The 2sσ level of PH¹⁵⁺ at R = 0.4 bohr

An electron in ℝ³ has H = −½Δ − 15/r_A − 1/r_B in atomic units, with A and B fixed 0.4 apart. In ξ = (r_A+r_B)/0.4 and η = (r_B−r_A)/0.4, 2sσ has axial angular momentum m = 0, one node in ξ and no node in η. We enclose the 2sσ eigenvalue E.

Bounds are rounded outwards (lower ones down, upper ones up). Gaps and percentages come from the printed numbers, unless stated otherwise.

At R = 0 the level is the 2s state of charge 16, at −32. At large R, 2sσ becomes A's n = 2 parabolic state with n₁ = 1, n₂ = 0, at −225/8.

With E = −(25/2)p², 2r_Ar_B(H−E) splits into
X = −∂(ξ²−1)∂ + p²(ξ²−1) − 6.4ξ on ξ > 1 and Y = −∂(1−η²)∂ + p²(1−η²) − 5.6η on |η| < 1.
Let α be X's second eigenvalue, and β Y's lowest. Both grow with p, and they cancel at the p of 2sσ. So any p and λ with α ≥ λ ≥ −β prove E ≥ −(25/2)p², and the reverse inequalities prove the reverse.

For a lower bound take p = 1.56 and λ = 1.95, and put ν = 6.4/2p = 80/39 and x = 3.12(ξ−1). Expand in Laguerre functions, f = e^(−x/2) Σ cₖLₖ(x). X is the diagonal 6.24(k+1/2) − ν(ν−1) − 6.4, plus D†D with D = x d/dx + x/2 − 41/39. D†D is a sum of squares that link neighbouring k. Dropping the squares that reach k ≥ 3 can only lower X − 1.95. It leaves a diagonal tail ≥ 11.3 and this form, exact in the proof and rounded here:
−7.386c₀² − 1.146c₁² + 5.094c₂² + (1.051c₀ + c₁)² + (0.05128c₁ + 2c₂)².
Gaussian elimination, here and below on the exact form, gives the pivots −6.28 (c₀), 0.0321 (c₁), 8.77 (c₂). Each negative one counts an eigenvalue under λ, and with one negative pivot, α ≥ 1.95.

On series Σ (2l+1)uₗPₗ(η) of Legendre polynomials, Y + 1.95 has the form Σ [(2l+1)(l²+l−3.65)uₗ² + 5.6(l+1)(uₗ−uₗ₊₁)² + 2.4336(l+1)(l+2)(uₗ−uₗ₊₂)²/(2l+3)]. Dropping the squares that reach l ≥ 4 leaves a tail ≥ 16.35 and this symmetric 4×4 band matrix:
l | diagonal | to l+1 | to l+2 | pivot
0 | 3.572 | −5.6 | −1.622 | 3.57
1 | 14.77 | −11.2 | −2.920 | 5.99
2 | 41.37 | −16.8 | – | 9.11
3 | 78.17 | – | – | 16.2
With no negative pivot, β ≥ −1.95 and E ≥ −(25/2)(1.56)² ≥ −30.42.

For an upper bound keep every square, but set the coefficients with k ≥ 3 or l ≥ 4 to zero, which can only raise α and β. At p = 1.54, λ = 1.8 and ν = 160/77, X − 1.8 gives
−7.360c₀² − 1.200c₁² + 4.960c₂² + (1.078c₀ + c₁)² + (0.07792c₁ + 2c₂)² + (−0.9221c₂)²,
with pivots −6.20 (c₀), −0.00630 (c₁), 13.7 (c₂), so α < 1.8. Y + 1.8 gives Σ [(2l+1)(l²+l−3.8)uₗ² + 5.6(l+1)(uₗ−uₗ₊₁)² + 2.3716(l+1)(l+2)(uₗ−uₗ₊₂)²/(2l+3)], which is about −4.3 at (u₀, u₁, u₂, u₃) = (20, 11, 4, 1). So β < −1.8 and E < −29.64.

Keeping N Laguerre and L Legendre terms, and tuning p, gives these bounds on E. The spreads are the distances between the two bounds on α, and on β, at the true p.
N | L | α spread | β spread | lower | upper | gap/(−E) | time
0 | 0 | – | – | −56.6 | none | – | 5 ms
3 | 2 | 0.0002 | 3 | −41.0 | −27.1 | 47% | 8 ms
3 | 4 | 0.0002 | 0.1 | −30.15 | −29.70 | 1.5% | 8 ms
3 | 6 | 0.0002 | 0.0003 | −29.7333 | −29.7313 | 0.0067% | 7 ms
4 | 8 | 1×10⁻⁵ | 2×10⁻⁷ | −29.731698 | −29.731644 | 0.00018% | 6 ms
5 | 8 | 1×10⁻⁶ | 2×10⁻⁷ | −29.7316683 | −29.7316627 | 1.9×10⁻⁵% | 7 ms
6 | 10 | 2×10⁻⁷ | 2×10⁻¹¹ | −29.73166498 | −29.73166438 | 2.0×10⁻⁶% | 7 ms
The first row, with no squares, solves 6p + 3.2/p − 10.24/p² = 12. With long cuts but one whole group of squares omitted, the bound is −38.4 without 5.6(1−η) (29% too low), −34.1 without D†D (15% too low) and −33.9 without p²(1−η²) (14% too low).

Uncertified, the eigenfunctions of X and Y for 2sσ have ⟨ξ⟩ = 1.865, ⟨ξ²⟩ = 4.071, ⟨η⟩ = 0.751 and ⟨η²⟩ = 0.621. So ⟨1/r_A⟩ = 5(1.865 + 0.751)/(4.071 − 0.621) = 3.79, ⟨1/r_B⟩ = 5(1.865 − 0.751)/(4.071 − 0.621) = 1.61. Their unrounded values give ⟨−½Δ⟩ = 28.7 and, by the virial theorem, dE/dR = 2.5.

Stretching PH¹⁵⁺ in 2sσ, cuts that reach a gap of 0.01% before rounding give:
R | p | N | L | E
0.2 | 0.78 | 3 | 5 | [−30.452, −30.449]
0.4 | 1.5 | 3 | 6 | [−29.734, −29.731]
0.6 | 2.3 | 3 | 7 | [−29.350, −29.348]
1 | 3.8 | 3 | 8 | [−28.953, −28.950]
1.5 | 5.7 | 3 | 10 | [−28.712, −28.710]
3 | 11 | 3 | 13 | [−28.439, −28.436]